Raising a lower bound with dressed operators: 8 electrons in 6 orbitals of formaldehyde oxide with the three bonds at C each 32° out of plane

Formaldehyde oxide (CH₂O₂, SMILES C=[O+][O-], with its heavy atoms numbered from the left), with the three bonds at C each 32° out of plane. Bond lengths in Å: C–O2 1.25; O2–O3 1.29; C–H5 1.08. We keep 8 electrons in 6 localized RHF/6-31G orbitals, and freeze the other 16. Filled in the mean field: 1 = σ(C–H5), 2 = π(C–O2), 3 = p(O3), 4 = p′(O3). Empty: 5 = π*(C–O2–O3), 6 = σ*(C–H5).

Let a_p and b_p remove an up and a down electron from orbital p, and E_pq = a_p†a_q + b_p†b_q. Then H = Σ h_pq E_pq + ½ Σ (pq|rs) (E_pq E_rs − δ_qr E_ps) is defined by these rounded integrals, with h_pq = h_qp and (pq|rs) = (qp|rs) = (rs|pq). Any others are set to zero. That can drop small repulsion integrals, apart from their mean field, which we add to h. With that and the rounding, this H is only a model of the active space. Energies are in millihartree.
h11 = −3054, h22 = −3210, h33 = −3528, h44 = −3427, h55 = −2924, h66 = −2189, h12 = 63, h13 = 17, h14 = −33, h15 = 18, h16 = −215, h23 = −1, h24 = −184, h25 = 168, h26 = 56, h36 = −52, h45 = −217, h46 = −74, h56 = −147
(11|11) = 683, (11|22) = 385, (11|33) = 198, (11|44) = 236, (11|55) = 392, (11|66) = 627, (22|22) = 555, (22|33) = 304, (22|44) = 334, (22|55) = 510, (22|66) = 375, (33|33) = 789, (33|44) = 628, (33|55) = 356, (33|66) = 204, (44|44) = 622, (44|55) = 385, (44|66) = 238, (55|55) = 515, (55|66) = 380, (66|66) = 629
(12|12) = 21, (15|15) = 23, (16|16) = 156, (24|24) = 30, (25|25) = 160, (26|26) = 18, (34|34) = 33, (45|45) = 106, (56|56) = 19
(11|12) = −20, (11|14) = 17, (11|15) = −18, (11|16) = 21, (11|24) = −44, (11|25) = 69, (11|26) = 30, (11|45) = −83, (11|46) = −31, (22|16) = 54, (22|24) = 22, (22|25) = −84, (22|26) = −26, (22|45) = −74, (33|16) = 17, (33|24) = 46, (33|25) = −51, (33|26) = −16, (33|36) = 22, (33|45) = 163, (33|46) = 40, (33|56) = 17, (44|16) = 26, (44|24) = 39, (44|25) = −39, (44|26) = −15, (44|36) = 15, (44|45) = 142, (44|46) = 37, (44|56) = 15, (55|16) = 77, (55|25) = −28, (55|26) = −24, (55|45) = −50, (66|12) = −26, (66|14) = 20, (66|15) = −19, (66|16) = −21, (66|24) = −39, (66|25) = 60, (66|26) = 27, (66|45) = −75, (66|46) = −30, (66|56) = −15
(12|15) = 20, (12|16) = 29, (14|16) = −19, (16|24) = −15, (16|25) = 38, (16|26) = −18, (16|45) = −25, (24|25) = −64, (24|45) = 23, (25|45) = −21, (25|56) = −19, (45|46) = 19

E₀ is the lowest energy of this finite-basis H for 8 electrons with total spin 0. ⟨H⟩ is linear in the moments γ_pq = ⟨E_pq⟩ and Γ(pq|rs) = ⟨E_pq E_rs⟩ − δ_qr γ_ps, the spin-free one- and two-electron reduced density matrices (RDMs). As H is real, we can take the state to be real, with γ_pq = γ_qp and Γ(pq|rs) = Γ(rs|pq) = Γ(qp|sr). Minimizing ⟨H⟩ over all values of the moments that meet a chosen set of necessary conditions is a semidefinite program, and gives a lower bound (the variational 2-RDM method, or bootstrap).

Our operators are the excitations E_pq, the triplet excitations M_pq = √6 b_p†a_q, the singlet pairs S_pq = b_q a_p + b_p a_q, the triplet pairs T_pq = √6 a_q a_p, the hole pairs S† and T†, and c_p = √2 a_p and c†. The square roots only clear fractions. Averaging a state over all directions of its spin leaves γ and Γ unchanged, so we always do so, for trial states too. Then γ and Γ determine the averages of our operators' products, through ⟨a_p†a_q⟩ = γ_pq/2, ⟨a_p†b_r†b_s a_q⟩ = [2Γ(pq|rs) + Γ(ps|rq)]/6 and ⟨a_p†a_r†a_s a_q⟩ = [Γ(pq|rs) − Γ(ps|rq)]/6, and the same with a and b exchanged.

The N-representability conditions that we impose are:
- Sum rules, two for the number of electrons and one for the total spin: Σ γ_pp = 8, Σ_r Γ(pq|rr) = 7γ_pq and Σ_r Γ(pr|rq) = −2γ_pq.
- The square O†O has ⟨O†O⟩ ≥ 0 for every real combination O of the operators in a chosen basis, so that their moment matrix ⟨A†B⟩ is positive semidefinite. It has a block for each type of operator, and the constant 1 counts as type E. Complete blocks give the P (S, T), Q (S†, T†) and G (E, M) conditions.

For a cubic operator O, the three-body terms cancel in the anticommutator {O†, O} = O†O + OO†, which we take as its square. So ⟨{O†, O}⟩ ≥ 0 is one more condition on the same moments (Erdahl). Cubic operators in the basis get blocks of their own, with entries ⟨{A†, B}⟩. The blocks Ec and Ma hold the products E_pq c_r (spin 1/2) and M_pq a_r (spin 3/2), and if complete they give the T2 condition. Sc and Ta hold S_pq c_r (spin 1/2) and T_pq a_r (spin 3/2), and give T1. Not all are independent, as S_pq c_r + S_qr c_p + S_rp c_q = 0.

This H is small enough to diagonalize, so we do that first. To make a trial state, we take the main kets of the exact lowest state, and optimize and round their amplitudes. This trial state, which we don't normalize, gives an upper bound. In its kets, pq creates the singlet pair a_p†b_q† + a_q†b_p†, and pp creates a_p†b_p†.
ψ = 1000|11 22 33 44⟩ − 202|11 33 44 55⟩ − 159|11 22 33 55⟩ − 99|11 24 33 55⟩ − 91|22 33 44 66⟩ − 47|11 22 33 45⟩ − 32|11 22 33 56⟩ − 20|11 33 44 56⟩ + 20|33 44 55 66⟩ − 18|11 24 33 56⟩ − 18|16 25 33 44⟩ + 17|16 22 33 45⟩ + 15|12 33 44 55⟩ − 15|22 33 44 55⟩ + 15|22 33 55 66⟩ − 13|14 22 33 55⟩ + 10|24 33 55 66⟩ − 9|12 33 44 66⟩ − 8|11 22 33 46⟩ − 8|11 33 44 66⟩ − 8|16 22 33 44⟩ + 8|16 22 33 55⟩ − 7|22 33 44 56⟩ + 6|22 33 45 66⟩ + 5|11 22 44 55⟩ + 5|11 25 33 44⟩ + 5|26 33 44 55⟩ − 4|15 22 33 44⟩ + 4|16 33 44 55⟩ − 3|11 22 33 66⟩ − 3|11 24 33 66⟩ − 3|22 33 46 55⟩ − 2|11 22 36 55⟩ − 2|11 25 33 46⟩ − 2|11 26 33 44⟩ + 2|11 33 46 55⟩ + 2|12 33 55 66⟩ + 2|15 22 33 46⟩ − 2|15 26 33 44⟩ + 2|15 33 44 66⟩ − |11 22 36 45⟩ − |11 24 36 55⟩ − |25 33 44 66⟩
Its energy is U ≈ −15690.735, and its correlation energy, counted from its first ket, is 74. The orbitals hold 1.98, 1.90, 2.00, 1.93, 0.17 and 0.02 electrons. By the gap we mean U minus the lower bound, and by a gain or loss a rise or fall of the lower bound. We also use E₀ to judge our progress and decide when to stop.

We start with every linear and quadratic operator in the basis. The bound is then −15692.209.

The solver's cost grows with the size of the moment matrix, so here we add dressed operators: fixed combinations of up to 6 terms, each of which takes only one row. To find candidates, we take the matrix that each cubic block would have if it were complete, as 1 − θ times its value at the minimizer plus θ times its value in ψ. We search it for small submatrices with a negative eigenvalue, and round the lowest eigenvectors of the most promising. There are three ways to use each: imposing only its own square, adding it to the basis as one operator, so that it can mix with the others in its block, and adding each of its terms separately. Each way includes the one before. At each step we try each candidate as one operator, and keep the one that gains most. Afterwards we compare the three ways for the winner and a random sample of the others. Choices are made before rounding, and ties or very near ties are broken arbitrarily. Gains, losses and computed bounds follow from the rounded gaps, so a very small gain or loss shows as zero. Moments, matrix entries, weights and other diagnostics are each rounded from unrounded values, so they can disagree in the last digits, or show as zero when small. Numbers are computed in floating point unless they are called proved. Proved bounds are rounded outwards, and the windows between them come from the printed numbers, as do percentages. By the minimizer we mean the optimal moments, taken near their analytic centre if they aren't unique.

The dual solution is a certificate: it writes ⟨H⟩ as the bound plus nonnegative terms, such as weighted squares. A term's slack is its value in ψ, so the slacks add up to the gap and show where the bound, or ψ, falls short. In a tight certificate, an operator's square can therefore have a large weight only if the operator nearly annihilates ψ. A certificate's split into squares isn't unique, so squares that we quote in different places can come from different splits. If a square averages to −v at the minimizer, forcing it up to zero should raise the bound by about kv²/2, where k is its stiffness. A new operator often gains more than that, since it allows other squares too. One extra solve gives the stiffness of every square: 1/k = gᵀ(∇²Φ)⁻¹g, where g is the gradient of that average with respect to the independent moments, and Φ = −μ Σ log det is the interior-point solver's barrier, summed over the blocks and scalar inequalities, at the central path's point with μ = gap/200.

Step 1. The gap is 1.474. We try 11 candidates, and show 5.
Terms with most slack, taking at most one from each block: the square of E16 − 0.88 E66 − 0.77 E11 + 0.88 + … with weight 116 has 0.28; the square of S11† − 0.25 S12† + 0.19 S22† + 0.11 S24† + … with weight 122 has 0.17.
The off-diagonal moments that lower the minimizer's energy most, relative to ψ, are Γ(16|25) = −0.074 (−0.063 in ψ; coefficient 76 in ⟨H⟩, counting every term with this moment), Γ(15|15) = −0.059 (−0.028 in ψ; coefficient 23 in ⟨H⟩), Γ(16|55) = −0.0119 (−0.0089 in ψ; coefficient 154 in ⟨H⟩) and Γ(26|26) = −0.039 (−0.015 in ψ; coefficient 18 in ⟨H⟩).
The minimizer has Γ(12|12) = 0.016 (0.007 in ψ; coefficient 21 in ⟨H⟩) and Γ(55|66) = 0.026 (0.009 in ψ). For A = M21a6, B = M65a6 and C = M12a6,
⟨{A†, A}⟩ = 3γ22 − 2Γ(11|22) + Γ(11|66) − Γ(12|21) − Γ(16|61) − 2Γ(22|66) − Γ(26|62) = 0.006
⟨{A†, B}⟩ = −Γ(12|65) − 2Γ(15|62) = 0.0012, ⟨{B†, B}⟩ = 3γ66 − Γ(55|66) − 2Γ(56|65) − 3Γ(66|66) = 0.006
⟨{A†, C}⟩ = −3Γ(12|12) = −0.047, ⟨{B†, C}⟩ = −Γ(12|56) − 2Γ(16|52) = −0.041, ⟨{C†, C}⟩ = 3γ11 − 2Γ(11|22) − 2Γ(11|66) − Γ(12|21) − Γ(16|61) + Γ(22|66) − Γ(26|62) = 0.30
So O = A + 0.8B + 0.3C has ⟨{O†, O}⟩ = −0.0091, against 0.014 in ψ.
θ | O | ⟨{O†, O}⟩ | in ψ | k | kv²/2 | gain from its square | as one operator | as separate terms
0 | M51a6 − 0.5 M11a4 + 0.3 M11a2 − 0.3 M51a5 + 0.2 M54a6 − 0.05 M15a6 | −0.011 | 0.0075 | 1100 | 0.067 | 0.061 | 0.061 | 0.113
0.7 | M51a6 + 0.3 M11a2 − 0.3 M11a4 − 0.3 M51a5 − 0.1 M52a6 − 0.03 M15a6 | −0.0086 | 0.0018 | 2000 | 0.074 | 0.078 | 0.078 | 0.124
0 | M21a6 + 0.6 M65a6 + 0.2 M12a6 − 0.1 M21a5 + 0.1 M44a6 | −0.011 | 0.0040 | 2300 | 0.14 | 0.128 | 0.128 | 0.151
0 | M21a6 + 0.8 M65a6 + 0.3 M12a6 | −0.0091 | 0.014 | 1100 | 0.046 | 0.036 | 0.036 | 0.048
0 | S66c1 + 0.7 S15c6 − 0.7 S55c1 + 0.15 S24c1 − 0.11 S22c1 − 0.1 S44c1 | −0.022 | 0.031 | 200 | 0.048 | 0.040 | 0.040 | 0.117
We keep M21a6 + 0.6 M65a6 + 0.2 M12a6 − 0.1 M21a5 + 0.1 M44a6. Since M21a6 takes an electron from the nearly empty σ*(C–H5), and its adjoint puts an electron into the nearly full σ(C–H5), both nearly annihilate ψ, and its square averages to only 0.0066 there.

Step 2. The gap is 1.346. We try 9 candidates, and show 6.
For A = M11a6 and B = M12a6,
⟨{A†, A}⟩ = 3γ11 − 3Γ(11|11) − Γ(11|66) − 2Γ(16|61) = 0.00178
⟨{A†, B}⟩ = −3Γ(11|12) + Γ(12|66) − Γ(16|62) = 0.0277, ⟨{B†, B}⟩ = 3γ11 − 2Γ(11|22) − 2Γ(11|66) − Γ(12|21) − Γ(16|61) + Γ(22|66) − Γ(26|62) = 0.312
So O = A − 0.1B has ⟨{O†, O}⟩ = −0.00064, against 0.00041 in ψ.
θ | O | ⟨{O†, O}⟩ | in ψ | k | kv²/2 | gain from its square | as one operator | as separate terms
0 | M41a6 + M51a5 − 0.3 M14a5 + 0.3 M52a6 + 0.1 M61a5 − 0.05 M25a6 | −0.0067 | 0.0088 | 340 | 0.008 | 0.006 | 0.010 | 0.039
0 | M41a6 + 0.9 M51a5 + 0.3 M52a6 + 0.1 M61a5 − 0.05 M25a6 | −0.0038 | 0.0090 | 420 | 0.003 | 0.002 | 0.003 | 0.021
0 | M11a5 + M11a6 + M51a6 − 0.8 M11a2 + 0.6 M41a6 | −0.018 | 0.0076 | 100 | 0.016 | 0.011 | 0.055 | 0.066
0 | M11a6 − 0.1 M12a6 | −0.00064 | 0.00041 | 31000 | 0.006 | 0.007 | 0.007 | 0.008
0 | S66c1 − 0.5 S12c6 + 0.4 S14c6 − 0.1 S66c2 + 0.02 S22c1 | −0.0049 | 0.0056 | 4100 | 0.049 | 0.049 | 0.049 | 0.070
0 | S66c1 − 0.7 S12c6 + 0.7 S14c6 + 0.5 S16c5 − 0.2 S66c2 | −0.0080 | 0.010 | 1100 | 0.035 | 0.029 | 0.029 | 0.036
We keep M11a5 + M11a6 + M51a6 − 0.8 M11a2 + 0.6 M41a6. Since M41a6 takes an electron from the nearly empty σ*(C–H5), and its adjoint puts an electron into the nearly full σ(C–H5), both nearly annihilate ψ, and its square averages to only 0.010 there.

Step 3. The gap is 1.291. We try 10 candidates, and show 6.
Slack in each block or other part of the certificate, leaving out any that rounds to zero: E 0.59, M 0.20, S 0.05, S† 0.21, T† 0.10, Ma 0.14.
θ | O | ⟨{O†, O}⟩ | in ψ | k | kv²/2 | gain from its square | as one operator | as separate terms
0 | M41a4 − 0.9 M41a6 − 0.7 M55a6 − 0.6 M41a2 − 0.2 M41a5 − 0.1 M14a6 | −0.014 | 0.0052 | 280 | 0.027 | 0.024 | 0.026 | 0.057
0 | M41a4 − 0.7 M41a6 − 0.7 M55a6 − 0.6 M41a2 − 0.3 M41a5 | −0.010 | 0.0066 | 340 | 0.017 | 0.015 | 0.017 | 0.041
0 | M41a6 − 0.7 M21a2 − 0.7 M41a4 − 0.3 M22a6 + 0.1 M14a6 | −0.0056 | 0.0067 | 840 | 0.013 | 0.011 | 0.011 | 0.029
0 | S66c1 − 0.4 S55c1 − 0.1 S66c2 + 0.08 S24c1 − 0.06 S22c1 − 0.06 S44c1 | −0.0055 | 0.0068 | 1400 | 0.021 | 0.022 | 0.022 | 0.038
0.7 | S66c1 − 0.7 S15c6 − 0.3 S12c6 + 0.3 S14c6 − 0.14 S66c2 − 0.08 S55c1 | −0.0065 | 0.0017 | 2000 | 0.042 | 0.036 | 0.036 | 0.071
0.7 | S66c1 + 0.4 S56c1 − 0.2 S12c6 − 0.1 S55c1 − 0.07 S66c2 | −0.0024 | 0.00062 | 3300 | 0.010 | 0.010 | 0.010 | 0.018
We keep S66c1 − 0.7 S15c6 − 0.3 S12c6 + 0.3 S14c6 − 0.14 S66c2 − 0.08 S55c1.

Step 4. The gap is 1.255. We try 8 candidates, and show 5.
The minimizer has Γ(15|51) = −0.159 (−0.165 in ψ; coefficient 23 in ⟨H⟩) and Γ(15|61) = −0.0211 (−0.0225 in ψ; coefficient 0 in ⟨H⟩). For A = M11a6, B = M11a5 and C = M21a5,
⟨{A†, A}⟩ = 3γ11 − 3Γ(11|11) − Γ(11|66) − 2Γ(16|61) = 0.0026
⟨{A†, B}⟩ = −Γ(11|56) − 2Γ(15|61) = −0.0045, ⟨{B†, B}⟩ = 3γ11 − 3Γ(11|11) − Γ(11|55) − 2Γ(15|51) = 0.0099
⟨{A†, C}⟩ = −2Γ(12|56) − Γ(16|52) = 0.013, ⟨{B†, C}⟩ = 3γ12 − 3Γ(11|12) − 2Γ(12|55) − Γ(15|52) = 0.029, ⟨{C†, C}⟩ = 3γ22 − 2Γ(11|22) + Γ(11|55) − Γ(12|21) − Γ(15|51) − 2Γ(22|55) − Γ(25|52) = 0.30
So O = A + 0.6B − 0.1C has ⟨{O†, O}⟩ = −0.0023, against 0.0012 in ψ.
θ | O | ⟨{O†, O}⟩ | in ψ | k | kv²/2 | gain from its square | as one operator | as separate terms
0 | M41a4 − 0.8 M41a6 − 0.6 M41a2 − 0.6 M55a6 − 0.3 M41a5 | −0.0090 | 0.0074 | 330 | 0.013 | 0.014 | 0.015 | 0.038
0 | M11a6 + 0.6 M11a5 − 0.1 M21a5 | −0.0023 | 0.0012 | 5000 | 0.013 | 0.015 | 0.029 | 0.036
0 | S56c1 − 0.9 S66c1 − 0.3 S26c1 + 0.2 S66c2 − 0.04 S24c1 + 0.04 S44c1 | −0.0065 | 0.011 | 950 | 0.020 | 0.023 | 0.043 | 0.048
0 | S14c6 + 0.9 S11c6 − 0.9 S12c6 − 0.2 S11c5 + 0.1 S66c4 | −0.0072 | 0.0068 | 810 | 0.021 | 0.020 | 0.078 | 0.084
0 | S12c6 − 0.9 S11c6 − 0.9 S14c6 + 0.2 S11c5 | −0.0060 | 0.0068 | 870 | 0.016 | 0.016 | 0.064 | 0.071
We keep S14c6 + 0.9 S11c6 − 0.9 S12c6 − 0.2 S11c5 + 0.1 S66c4.

Step 5. The gap is 1.177. We try 7 candidates, and show 4.
The minimizer has Γ(55|66) = 0.022 (0.009 in ψ). For A = M41a4, B = M41a2, C = M55a6 and D = M41a5,
⟨{A†, A}⟩ = 3γ44 − Γ(11|44) − 2Γ(14|41) − 3Γ(44|44) = 0.0718
⟨{A†, B}⟩ = Γ(11|24) − Γ(12|41) − 3Γ(24|44) = 0.0938, ⟨{B†, B}⟩ = 3γ44 + Γ(11|22) − 2Γ(11|44) − Γ(12|21) − Γ(14|41) − 2Γ(22|44) − Γ(24|42) = 0.165
⟨{A†, C}⟩ = 0, ⟨{B†, C}⟩ = 0, ⟨{C†, C}⟩ = 3γ55 − 3Γ(55|55) − Γ(55|66) − 2Γ(56|65) = 0.017
⟨{A†, D}⟩ = Γ(11|45) − Γ(14|51) − 3Γ(44|45) = 0.0486, ⟨{B†, D}⟩ = Γ(11|25) − Γ(12|51) − Γ(24|45) − 2Γ(25|44) = −0.0242, ⟨{C†, D}⟩ = Γ(14|56) + 2Γ(16|54) = −0.0311, ⟨{D†, D}⟩ = 3γ44 − 2Γ(11|44) + Γ(11|55) − Γ(14|41) − Γ(15|51) − 2Γ(44|55) − Γ(45|54) = 0.225
So O = A − 0.6B − 0.6C − 0.4D has ⟨{O†, O}⟩ = −0.0047, against 0.0082 in ψ.
θ | O | ⟨{O†, O}⟩ | in ψ | k | kv²/2 | gain from its square | as one operator | as separate terms
0 | M41a4 − 0.6 M41a2 − 0.6 M41a6 − 0.6 M55a6 − 0.3 M41a5 − 0.1 M14a6 | −0.011 | 0.0059 | 390 | 0.024 | 0.021 | 0.028 | 0.050
0 | M41a4 − 0.6 M41a2 − 0.6 M55a6 − 0.4 M41a5 | −0.0047 | 0.0082 | 500 | 0.006 | 0.005 | 0.012 | 0.024
0 | M21a6 − 0.2 M22a6 − 0.2 M61a6 + 0.1 M12a6 − 0.1 M21a5 | −0.0014 | 0.0026 | 15000 | 0.015 | 0.019 | 0.052 | 0.066
0 | M21a6 − 0.2 M22a6 + 0.1 M12a6 − 0.1 M21a5 | −0.00071 | 0.0024 | 18000 | 0.005 | 0.005 | 0.022 | 0.035
We keep M21a6 − 0.2 M22a6 − 0.2 M61a6 + 0.1 M12a6 − 0.1 M21a5.

Step 6. The gap is 1.125. We try 9 candidates, and show 5.
The minimizer has Γ(55|66) = 0.022 (0.009 in ψ). For A = M51a6, B = M55a6, C = M51a5 and D = M54a6,
⟨{A†, A}⟩ = 3γ55 − 2Γ(11|55) + Γ(11|66) − Γ(15|51) − Γ(16|61) − 2Γ(55|66) − Γ(56|65) = 0.0029
⟨{A†, B}⟩ = −3Γ(15|55) + Γ(15|66) − Γ(16|65) = 0.0033, ⟨{B†, B}⟩ = 3γ55 − 3Γ(55|55) − Γ(55|66) − 2Γ(56|65) = 0.0161
⟨{A†, C}⟩ = Γ(11|56) − Γ(15|61) − 3Γ(55|56) = 0.0009, ⟨{B†, C}⟩ = 2Γ(15|56) + Γ(16|55) = 0.0009, ⟨{C†, C}⟩ = 3γ55 − Γ(11|55) − 2Γ(15|51) − 3Γ(55|55) = 0.032
⟨{A†, D}⟩ = −2Γ(14|55) + Γ(14|66) − Γ(15|54) − Γ(16|64) = −0.0241, ⟨{B†, D}⟩ = −3Γ(45|55) + Γ(45|66) − Γ(46|65) = −0.0472, ⟨{C†, D}⟩ = Γ(14|56) − Γ(16|54) = 0.033, ⟨{D†, D}⟩ = 3γ55 − 2Γ(44|55) + Γ(44|66) − Γ(45|54) − Γ(46|64) − 2Γ(55|66) − Γ(56|65) = 0.215
So O = A + 0.5B − 0.3C + 0.3D has ⟨{O†, O}⟩ = −0.0029, against 0.0050 in ψ.
θ | O | ⟨{O†, O}⟩ | in ψ | k | kv²/2 | gain from its square | as one operator | as separate terms
0.7 | M41a4 − 0.6 M41a2 − 0.6 M41a6 − 0.18 M41a5 + 0.17 M54a6 + 0.02 M25a6 | −0.011 | 0.0040 | 460 | 0.028 | 0.019 | 0.021 | 0.055
0 | M55a6 + 0.9 M51a6 − 0.4 M54a5 + 0.3 M54a6 + 0.2 M41a5 | −0.0065 | 0.0074 | 360 | 0.008 | 0.007 | 0.023 | 0.095
0 | M41a6 − 0.9 M41a4 + 0.5 M41a2 − 0.2 M54a6 + 0.1 M14a6 | −0.0049 | 0.0089 | 430 | 0.005 | 0.004 | 0.008 | 0.040
0 | M51a6 + 0.5 M55a6 − 0.3 M51a5 + 0.3 M54a6 | −0.0029 | 0.0050 | 920 | 0.004 | 0.003 | 0.016 | 0.049
0 | S46c1 − 0.6 S26c1 − 0.4 S11c6 + 0.4 S15c6 + 0.2 S16c2 + 0.02 S66c5 | −0.0049 | 0.0021 | 870 | 0.010 | 0.008 | 0.012 | 0.020
We keep M55a6 + 0.9 M51a6 − 0.4 M54a5 + 0.3 M54a6 + 0.2 M41a5.

Step 7. The gap is 1.102. We try 9 candidates, and show 5.
Off the diagonal, the energy is lowered most by Γ(16|25) = −0.072 (−0.063 in ψ; coefficient 76 in ⟨H⟩), Γ(16|55) = −0.0122 (−0.0089 in ψ; coefficient 154 in ⟨H⟩), Γ(33|46) = −0.029 (−0.025 in ψ; coefficient 80 in ⟨H⟩) and Γ(16|45) = 0.064 (0.058 in ψ; coefficient −50 in ⟨H⟩).
θ | O | ⟨{O†, O}⟩ | in ψ | k | kv²/2 | gain from its square | as one operator | as separate terms
0 | M41a4 − 0.6 M41a2 − 0.5 M41a6 − 0.2 M41a5 + 0.2 M54a6 + 0.02 M25a6 | −0.010 | 0.0043 | 500 | 0.025 | 0.018 | 0.019 | 0.041
0.7 | M41a4 − 0.6 M41a2 − 0.6 M41a6 − 0.18 M41a5 + 0.17 M54a6 + 0.017 M25a6 | −0.010 | 0.0040 | 470 | 0.024 | 0.017 | 0.019 | 0.041
0 | S15c6 + 0.7 S66c1 − 0.4 S55c1 + 0.1 S24c1 − 0.08 S44c1 − 0.07 S22c1 | −0.0074 | 0.0079 | 710 | 0.019 | 0.015 | 0.029 | 0.045
0 | S46c1 − 0.8 S26c1 + 0.5 S15c6 − 0.4 S11c6 + 0.02 S66c5 | −0.0056 | 0.0025 | 830 | 0.013 | 0.010 | 0.014 | 0.021
0 | S26c1 − 0.8 S46c1 − 0.5 S15c6 + 0.4 S11c6 − 0.1 S25c1 | −0.0041 | 0.0045 | 830 | 0.007 | 0.005 | 0.007 | 0.014
We keep S15c6 + 0.7 S66c1 − 0.4 S55c1 + 0.1 S24c1 − 0.08 S44c1 − 0.07 S22c1. To see why S55c1 and S22c1 go together, note that S55c1|11 33 44 55⟩ = S22c1|11 22 33 44⟩. These kets have amplitudes −202 and 1000 in ψ, so they cancel in S55c1 + 0.2 S22c1. Its square averages to 0.39 in ψ, against 0.68 for S55c1 alone.

Step 8. The gap is 1.073. We try 7 candidates, and show 5.
The minimizer has Γ(55|66) = 0.019 (0.009 in ψ) and Γ(11|24) = 0.1402 (0.1377 in ψ; coefficient −88 in ⟨H⟩). For A = M41a4, B = M41a2, C = M55a6 and D = M41a5,
⟨{A†, A}⟩ = 3γ44 − Γ(11|44) − 2Γ(14|41) − 3Γ(44|44) = 0.0707
⟨{A†, B}⟩ = Γ(11|24) − Γ(12|41) − 3Γ(24|44) = 0.0935, ⟨{B†, B}⟩ = 3γ44 + Γ(11|22) − 2Γ(11|44) − Γ(12|21) − Γ(14|41) − 2Γ(22|44) − Γ(24|42) = 0.162
⟨{A†, C}⟩ = 0, ⟨{B†, C}⟩ = 0, ⟨{C†, C}⟩ = 3γ55 − 3Γ(55|55) − Γ(55|66) − 2Γ(56|65) = 0.016
⟨{A†, D}⟩ = Γ(11|45) − Γ(14|51) − 3Γ(44|45) = 0.0477, ⟨{B†, D}⟩ = Γ(11|25) − Γ(12|51) − Γ(24|45) − 2Γ(25|44) = −0.025, ⟨{C†, D}⟩ = Γ(14|56) + 2Γ(16|54) = −0.032, ⟨{D†, D}⟩ = 3γ44 − 2Γ(11|44) + Γ(11|55) − Γ(14|41) − Γ(15|51) − 2Γ(44|55) − Γ(45|54) = 0.230
So O = A − 0.6B − 0.6C − 0.3D has ⟨{O†, O}⟩ = −0.0059, against 0.0067 in ψ.
θ | O | ⟨{O†, O}⟩ | in ψ | k | kv²/2 | gain from its square | as one operator | as separate terms
0.7 | M41a4 − 0.6 M41a2 − 0.6 M41a6 − 0.18 M41a5 + 0.17 M54a6 + 0.02 M25a6 | −0.010 | 0.0040 | 560 | 0.028 | 0.023 | 0.027 | 0.054
0 | M41a4 − 0.6 M41a2 − 0.6 M55a6 − 0.5 M41a6 − 0.3 M41a5 | −0.011 | 0.0056 | 530 | 0.032 | 0.025 | 0.030 | 0.056
0 | M41a4 − 0.6 M41a2 − 0.6 M55a6 − 0.3 M41a5 | −0.0059 | 0.0067 | 610 | 0.011 | 0.007 | 0.015 | 0.031
0 | M41a4 − 0.8 M55a6 − 0.6 M41a2 + 0.6 M51a6 − 0.4 M41a5 | −0.011 | 0.010 | 340 | 0.021 | 0.017 | 0.018 | 0.077
0 | S46c1 − 0.7 S26c1 + 0.5 S15c6 − 0.4 S11c6 + 0.02 S66c5 | −0.0048 | 0.0024 | 1200 | 0.014 | 0.013 | 0.022 | 0.027
We keep M41a4 − 0.6 M41a2 − 0.6 M55a6 − 0.5 M41a6 − 0.3 M41a5.

Step 9. The gap is 1.043. We try 8 candidates, and show 4.
Terms with most slack: the square of E25 + 0.46 E66 + 0.44 E11 − 0.8 + … with weight 143 has 0.21; the square of M21a6 + 0.29 M65a6 + 0.15 M12a6 − 0.1 M22a6 + … with weight 43 has 0.10; the square of M22 − 0.76 M66 + 0.73 M44 − 0.64 M16 + … with weight 19 has 0.10.
The minimizer has γ66 = 0.0245 (0.0232 in ψ) and Γ(22|66) = 0.0373 (0.0404 in ψ). For A = S46c1, B = S26c1, C = S15c6 and D = S11c5,
⟨{A†, A}⟩ = 4 − 2γ11 − 2γ44 − 2γ66 + Γ(11|44) + Γ(11|66) + 2Γ(44|66) + 2Γ(46|64) = 0.0051
⟨{A†, B}⟩ = −2γ24 + Γ(11|24) + 2Γ(24|66) + 2Γ(26|64) = 0.00487, ⟨{B†, B}⟩ = 4 − 2γ11 − 2γ22 − 2γ66 + Γ(11|22) + Γ(11|66) + 2Γ(22|66) + 2Γ(26|62) = 0.0074
⟨{A†, C}⟩ = γ45 − Γ(11|45) − Γ(14|51) − Γ(45|66) − Γ(46|65) = −0.0014, ⟨{B†, C}⟩ = γ25 − Γ(11|25) − Γ(12|51) − Γ(25|66) − Γ(26|65) = 0.0014, ⟨{C†, C}⟩ = 4 − 2γ11 − 2γ55 − 2γ66 + 2Γ(11|55) + Γ(11|66) + 2Γ(15|51) + Γ(55|66) = 0.0058
⟨{A†, D}⟩ = −2Γ(14|56) − 2Γ(16|54) = 0.021, ⟨{B†, D}⟩ = −2Γ(12|56) − 2Γ(16|52) = −0.016, ⟨{C†, D}⟩ = 2γ16 − 2Γ(11|16) + 2Γ(15|56) = 0.019, ⟨{D†, D}⟩ = 8 − 8γ11 − 4γ55 + 4Γ(11|11) + 4Γ(11|55) = 0.69
So O = A − 0.8B + 0.6C − 0.07D has ⟨{O†, O}⟩ = −0.0018, against 0.0038 in ψ.
θ | O | ⟨{O†, O}⟩ | in ψ | k | kv²/2 | gain from its square | as one operator | as separate terms
0 | M51a6 + 0.8 M11a6 − 0.3 M24a6 − 0.3 M55a6 − 0.26 M42a6 | −0.0019 | 0.0064 | 980 | 0.002 | 0.002 | 0.027 | 0.075
0.7 | S46c1 − 0.8 S26c1 + 0.7 S15c6 − 0.37 S11c6 + 0.04 S55c1 + 0.02 S66c5 | −0.0053 | 0.0019 | 870 | 0.012 | 0.011 | 0.015 | 0.023
0 | S46c1 − 0.8 S26c1 + 0.5 S15c6 − 0.06 S11c5 − 0.05 S44c6 | −0.0024 | 0.0031 | 1300 | 0.004 | 0.004 | 0.008 | 0.019
0 | S46c1 − 0.8 S26c1 + 0.6 S15c6 − 0.07 S11c5 | −0.0018 | 0.0038 | 1200 | 0.002 | 0.002 | 0.005 | 0.007
We keep M51a6 + 0.8 M11a6 − 0.3 M24a6 − 0.3 M55a6 − 0.26 M42a6.

Step 10. The gap is 1.016. We try 7 candidates, and show 5.
θ | O | ⟨{O†, O}⟩ | in ψ | k | kv²/2 | gain from its square | as one operator | as separate terms
0 | M21a2 + 0.6 M21a6 − 0.5 M21a4 − 0.14 M52a6 + 0.1 M12a6 | −0.0019 | 0.0051 | 590 | 0.001 | 0.001 | 0.007 | 0.034
0 | M61a6 − 0.9 M11a5 − 0.8 M21a6 + 0.6 M51a5 − 0.23 M12a6 | −0.0019 | 0.010 | 1200 | 0.002 | 0.003 | 0.039 | 0.056
0 | M65a6 − 0.7 M55a6 − 0.5 M41a6 − 0.4 M64a6 − 0.2 M14a6 | −0.00087 | 0.0062 | 1200 | <0.001 | 0.001 | 0.021 | 0.056
0 | M22a6 − 0.6 M11a5 − 0.5 M42a6 + 0.34 M44a5 + 0.2 M21a5 | −0.00028 | 0.0043 | 830 | <0.001 | 0.000 | 0.010 | 0.032
0 | S56c1 + 0.16 S55c1 + 0.1 S66c2 − 0.07 S24c1 + 0.06 S44c1 + 0.05 S22c1 | −0.00088 | 0.0040 | 2300 | 0.001 | 0.001 | 0.006 | 0.020
We keep M61a6 − 0.9 M11a5 − 0.8 M21a6 + 0.6 M51a5 − 0.23 M12a6.

Step 11. The gap is 0.977. We try 6 candidates, and show 5.
The minimizer has Γ(11|24) = 0.1393 (0.1377 in ψ; coefficient −88 in ⟨H⟩). For A = M21a2, B = M21a4 and C = M52a6,
⟨{A†, A}⟩ = 3γ22 − Γ(11|22) − 2Γ(12|21) − 3Γ(22|22) = 0.05863
⟨{A†, B}⟩ = Γ(11|24) − Γ(12|41) − 3Γ(22|24) = 0.11234, ⟨{B†, B}⟩ = 3γ22 − 2Γ(11|22) + Γ(11|44) − Γ(12|21) − Γ(14|41) − 2Γ(22|44) − Γ(24|42) = 0.2298
⟨{A†, C}⟩ = Γ(12|56) + 2Γ(16|52) = 0.0371, ⟨{B†, C}⟩ = 0, ⟨{C†, C}⟩ = 3γ55 − 2Γ(22|55) + Γ(22|66) − Γ(25|52) − Γ(26|62) − 2Γ(55|66) − Γ(56|65) = 0.307
So O = A − 0.5B − 0.12C has ⟨{O†, O}⟩ = −0.00074, against 0.0043 in ψ.
θ | O | ⟨{O†, O}⟩ | in ψ | k | kv²/2 | gain from its square | as one operator | as separate terms
0 | M51a6 − 0.4 M55a6 − 0.3 M52a6 − 0.3 M62a6 + 0.05 M25a6 − 0.04 M45a6 | −0.00091 | 0.0046 | 4200 | 0.002 | 0.002 | 0.040 | 0.093
0 | M21a2 − 0.5 M21a4 − 0.12 M52a6 | −0.00074 | 0.0043 | 900 | <0.001 | 0.000 | 0.008 | 0.030
0 | S56c1 + 0.12 S55c1 + 0.08 S66c2 − 0.06 S24c1 + 0.05 S44c1 + 0.04 S22c1 | −0.00020 | 0.0028 | 2600 | <0.001 | 0.000 | 0.004 | 0.015
0 | S26c1 + 0.4 S11c6 − 0.4 S46c1 − 0.14 S25c1 | −0.00023 | 0.0035 | 2200 | <0.001 | 0.000 | 0.007 | 0.012
0 | S26c1 − 0.6 S46c1 + 0.4 S11c6 − 0.36 S15c6 − 0.08 S45c1 | −0.00018 | 0.0044 | 1400 | <0.001 | 0.000 | 0.005 | 0.010
We keep M51a6 − 0.4 M55a6 − 0.3 M52a6 − 0.3 M62a6 + 0.05 M25a6 − 0.04 M45a6. Note that (M52a6)†|11 33 44 55⟩ = −(M25a6)†|11 22 33 44⟩. These kets have amplitudes −202 and 1000 in ψ, so they cancel in the adjoint of M52a6 − 0.2 M25a6. Its square averages to 0.10 in ψ, against 0.32 for M52a6 alone.

Step 12. The gap is 0.937. We try 6 candidates, and show 5.
Slack by part: E 0.35, M 0.11, S 0.04, S† 0.11, T† 0.10, Ma 0.18, Sc 0.05.
The minimizer has Γ(11|24) = 0.1411 (0.1377 in ψ; coefficient −88 in ⟨H⟩) and Γ(12|41) = −0.0719 (−0.0696 in ψ; coefficient 0 in ⟨H⟩). For A = M21a2, B = M21a4 and C = M52a6,
⟨{A†, A}⟩ = 3γ22 − Γ(11|22) − 2Γ(12|21) − 3Γ(22|22) = 0.0590
⟨{A†, B}⟩ = Γ(11|24) − Γ(12|41) − 3Γ(22|24) = 0.1147, ⟨{B†, B}⟩ = 3γ22 − 2Γ(11|22) + Γ(11|44) − Γ(12|21) − Γ(14|41) − 2Γ(22|44) − Γ(24|42) = 0.230
⟨{A†, C}⟩ = Γ(12|56) + 2Γ(16|52) = 0.037, ⟨{B†, C}⟩ = 0, ⟨{C†, C}⟩ = 3γ55 − 2Γ(22|55) + Γ(22|66) − Γ(25|52) − Γ(26|62) − 2Γ(55|66) − Γ(56|65) = 0.31
So O = A − 0.5B − 0.1C has ⟨{O†, O}⟩ = −0.0025, against 0.0042 in ψ.
θ | O | ⟨{O†, O}⟩ | in ψ | k | kv²/2 | gain from its square | as one operator | as separate terms
0 | M22a6 + 0.6 M41a6 − 0.5 M42a6 − 0.3 M65a6 + 0.2 M21a5 + 0.03 M52a4 | −0.0032 | 0.0039 | 880 | 0.005 | 0.003 | 0.024 | 0.049
0 | M21a2 − 0.5 M21a4 − 0.1 M52a6 | −0.0025 | 0.0042 | 1000 | 0.003 | 0.002 | 0.014 | 0.042
0 | M22a6 + 0.7 M41a6 − 0.6 M42a6 − 0.4 M22a5 + 0.2 M21a5 | −0.0034 | 0.0056 | 590 | 0.003 | 0.002 | 0.020 | 0.034
0 | M44a6 + 0.8 M55a6 + 0.5 M42a6 − 0.3 M11a5 − 0.2 M42a5 | −0.0010 | 0.0053 | 920 | <0.001 | 0.000 | 0.011 | 0.052
0 | S56c1 + 0.08 S66c2 − 0.04 S24c1 − 0.03 S11c5 + 0.03 S44c1 + 0.018 S22c1 | −0.00049 | 0.0020 | 4000 | <0.001 | 0.000 | 0.005 | 0.013
We keep M22a6 + 0.6 M41a6 − 0.5 M42a6 − 0.3 M65a6 + 0.2 M21a5 + 0.03 M52a4.

Step 13. The gap is 0.913. We try 8 candidates, and show 5.
The minimizer has γ12 = −0.0092 (−0.0081 in ψ; coefficient 126 in ⟨H⟩) and Γ(12|41) = −0.0710 (−0.0696 in ψ; coefficient 0 in ⟨H⟩). For A = M11a6, B = M21a6, C = M24a6 and D = M42a6,
⟨{A†, A}⟩ = 3γ11 − 3Γ(11|11) − Γ(11|66) − 2Γ(16|61) = 0.0029
⟨{A†, B}⟩ = 3γ12 − 3Γ(11|12) − 2Γ(12|66) − Γ(16|62) = −0.00289, ⟨{B†, B}⟩ = 3γ22 − 2Γ(11|22) + Γ(11|66) − Γ(12|21) − Γ(16|61) − 2Γ(22|66) − Γ(26|62) = 0.0074
⟨{A†, C}⟩ = −Γ(11|24) − 2Γ(12|41) = 0.0031, ⟨{B†, C}⟩ = −Γ(12|24) − 2Γ(14|22) + Γ(14|66) − Γ(16|64) = −0.0114, ⟨{C†, C}⟩ = 3γ22 − 2Γ(22|44) − 2Γ(22|66) − Γ(24|42) − Γ(26|62) + Γ(44|66) − Γ(46|64) = 0.165
⟨{A†, D}⟩ = −Γ(11|24) − 2Γ(12|41) = 0.0031, ⟨{B†, D}⟩ = −3Γ(12|42) = 0.0197, ⟨{C†, D}⟩ = −3Γ(24|24) = −0.1847, ⟨{D†, D}⟩ = 3γ44 − 2Γ(22|44) + Γ(22|66) − Γ(24|42) − Γ(26|62) − 2Γ(44|66) − Γ(46|64) = 0.238
So O = A + 0.7B − 0.3C − 0.3D has ⟨{O†, O}⟩ = −0.0017, against 0.0031 in ψ.
θ | O | ⟨{O†, O}⟩ | in ψ | k | kv²/2 | gain from its square | as one operator | as separate terms
0 | M11a6 − 0.7 M24a6 − 0.6 M42a6 − 0.1 M41a5 + 0.03 M25a6 | −0.0028 | 0.0034 | 1200 | 0.005 | 0.004 | 0.023 | 0.070
0 | M11a6 + 0.6 M11a5 − 0.15 M24a6 − 0.1 M42a6 − 0.06 M21a5 | −0.0014 | 0.0013 | 8000 | 0.008 | 0.007 | 0.035 | 0.073
0 | M11a6 + 0.7 M11a5 − 0.1 M21a5 | −0.0011 | 0.0012 | 6300 | 0.004 | 0.003 | 0.026 | 0.045
0 | M11a6 + 0.7 M21a6 − 0.3 M24a6 − 0.3 M42a6 | −0.0017 | 0.0031 | 2900 | 0.004 | 0.003 | 0.019 | 0.050
0 | S46c1 − 0.9 S26c1 − 0.5 S11c6 + 0.4 S15c6 + 0.02 S66c5 | −0.0032 | 0.0031 | 920 | 0.005 | 0.004 | 0.010 | 0.022
We keep M11a6 + 0.6 M11a5 − 0.15 M24a6 − 0.1 M42a6 − 0.06 M21a5.

Step 14. The gap is 0.878. We try 2 candidates.
θ | O | ⟨{O†, O}⟩ | in ψ | k | kv²/2 | gain from its square | as one operator | as separate terms
0 | M55a6 + 0.7 M54a5 − 0.4 M52a5 + 0.1 M41a5 + 0.08 M45a6 − 0.02 M25a6 | −0.0029 | 0.0036 | 1100 | 0.005 | 0.005 | 0.027 | 0.072
0 | M22a5 − 0.46 M24a5 + 0.3 M65a6 + 0.2 M42a6 + 0.06 M21a5 | −0.00064 | 0.0015 | 12000 | 0.002 | 0.002 | 0.013 | 0.040
We keep M55a6 + 0.7 M54a5 − 0.4 M52a5 + 0.1 M41a5 + 0.08 M45a6 − 0.02 M25a6. Note that (M55a6)†|11 22 33 45⟩ = (M45a6)†|11 22 33 44⟩. These kets have amplitudes −47 and 1000 in ψ, so they cancel in the adjoint of M55a6 + 0.047 M45a6. Its square averages to 0.0055 in ψ, against 0.018 for M55a6 alone.

Step 15. The gap is 0.851. We try 4 candidates.
θ | O | ⟨{O†, O}⟩ | in ψ | k | kv²/2 | gain from its square | as one operator | as separate terms
0 | M21a2 − 0.48 M21a4 − 0.26 M52a6 + 0.13 M54a6 − 0.05 M45a6 + 0.04 M25a6 | −0.00035 | 0.0035 | 1900 | <0.001 | 0.000 | 0.052 | 0.115
0 | M22a5 + 0.57 M42a5 + 0.3 M42a6 + 0.3 M65a6 + 0.15 M24a6 | −0.00043 | 0.0022 | 10000 | 0.001 | 0.001 | 0.026 | 0.060
0 | M22a5 − 0.4 M24a5 + 0.4 M65a6 + 0.33 M42a6 − 0.3 M22a6 | −0.00031 | 0.0023 | 5100 | <0.001 | 0.000 | 0.007 | 0.049
0 | S26c1 − 0.4 S46c1 − 0.17 S25c1 + 0.07 S22c6 + 0.05 S11c5 | −0.00023 | 0.0019 | 6700 | <0.001 | 0.000 | 0.003 | 0.011
We keep M21a2 − 0.48 M21a4 − 0.26 M52a6 + 0.13 M54a6 − 0.05 M45a6 + 0.04 M25a6.

Step 16. The gap is 0.799. We try 7 candidates, and show 5.
Off the diagonal, the energy is lowered most by Γ(16|25) = −0.070 (−0.063 in ψ; coefficient 76 in ⟨H⟩), Γ(16|55) = −0.012 (−0.009 in ψ; coefficient 154 in ⟨H⟩), γ26 = −0.0088 (−0.0059 in ψ; coefficient 112 in ⟨H⟩) and Γ(11|26) = −0.017 (−0.012 in ψ; coefficient 60 in ⟨H⟩).
θ | O | ⟨{O†, O}⟩ | in ψ | k | kv²/2 | gain from its square | as one operator | as separate terms
0 | M21a6 − 0.46 M24a6 − 0.3 M42a6 + 0.3 M44a6 + 0.13 M12a6 − 0.1 M54a6 | −0.00043 | 0.0044 | 4100 | <0.001 | 0.000 | 0.032 | 0.086
0 | M11a6 + 0.7 M11a5 + 0.37 M42a5 + 0.3 M24a5 − 0.12 M21a5 | −0.00043 | 0.0018 | 6000 | 0.001 | 0.001 | 0.018 | 0.089
0 | S66c1 + 0.6 S56c1 − 0.12 S55c1 − 0.05 S66c2 | −0.0010 | 0.00058 | 3000 | 0.002 | 0.002 | 0.010 | 0.014
0 | S66c1 + 0.6 S56c1 − 0.2 S16c5 − 0.2 S56c4 − 0.13 S55c1 | −0.0014 | 0.0012 | 2000 | 0.002 | 0.002 | 0.007 | 0.013
0 | S66c1 + 0.8 S56c1 − 0.2 S56c4 − 0.14 S55c1 | −0.0013 | 0.0014 | 1600 | 0.001 | 0.002 | 0.006 | 0.009
We keep M21a6 − 0.46 M24a6 − 0.3 M42a6 + 0.3 M44a6 + 0.13 M12a6 − 0.1 M54a6.

With 16 dressed operators, the bound is −15691.502 and the gap is 0.767. We stop here to keep the program small. The operators' squares alone would leave a gap of 1.206, and their separate terms (41 operators) would leave 0.572.
For comparison, a greedy search with up to 16 plain operators, which also adds many operators at once and prunes them, picks these, with the gap after each: M11a5, M12a6, M14a6, M21a6, M41a6, M42a6, M51a5 and M61a4 → 1.205; M11a4 → 1.139; M11a2 and M11a6 → 1.068; M65a6 → 1.042; M51a6 → 1.009; M55a6 → 0.979; M61a2 → 0.955; M61a6 → 0.931.

Completing every cubic block would leave a gap of 0.065.

The sum-of-squares certificate for the conditions that we chose, rounded to rational numbers and verified in exact arithmetic, proves E₀ ≥ −15691.502. These are some of its main squares:
weight | operator | slack
438 | E16 − 0.15 E26 + 0.15 E25 − 0.19 + … | 0.13
176 | S44† + 0.47 S45† + 0.23 S24† + 0.13 S55† + … | 0.02
123 | S11† − 0.21 S12† + 0.13 S22† + 0.09 S66† + … | 0.01
82 | S22† − 0.41 S45† − 0.29 S25† + 0.22 S55† + … | 0.03
64 | E25 + 0.31 E45 − 0.22 E26 − 0.8 + … | 0.03
41 | M25 − 0.33 M11 − 0.3 M66 + 0.22 M34 + … | 0.03
Note that S44†|11 22 33 55⟩ = S55†|11 22 33 44⟩. These kets have amplitudes −159 and 1000 in ψ, so they cancel in S44† + 0.16 S55†. Its square averages to 0.0078 in ψ, against 0.10 for S44† alone.

With the trial state, we have proved −15691.502 ≤ E₀ ≤ −15690.734, a window of 0.768, or 1.0% of ψ's correlation energy. Our earlier diagonalization gave E₀ ≈ −15690.775, so the lower bound is off by 0.727 and the upper by 0.041.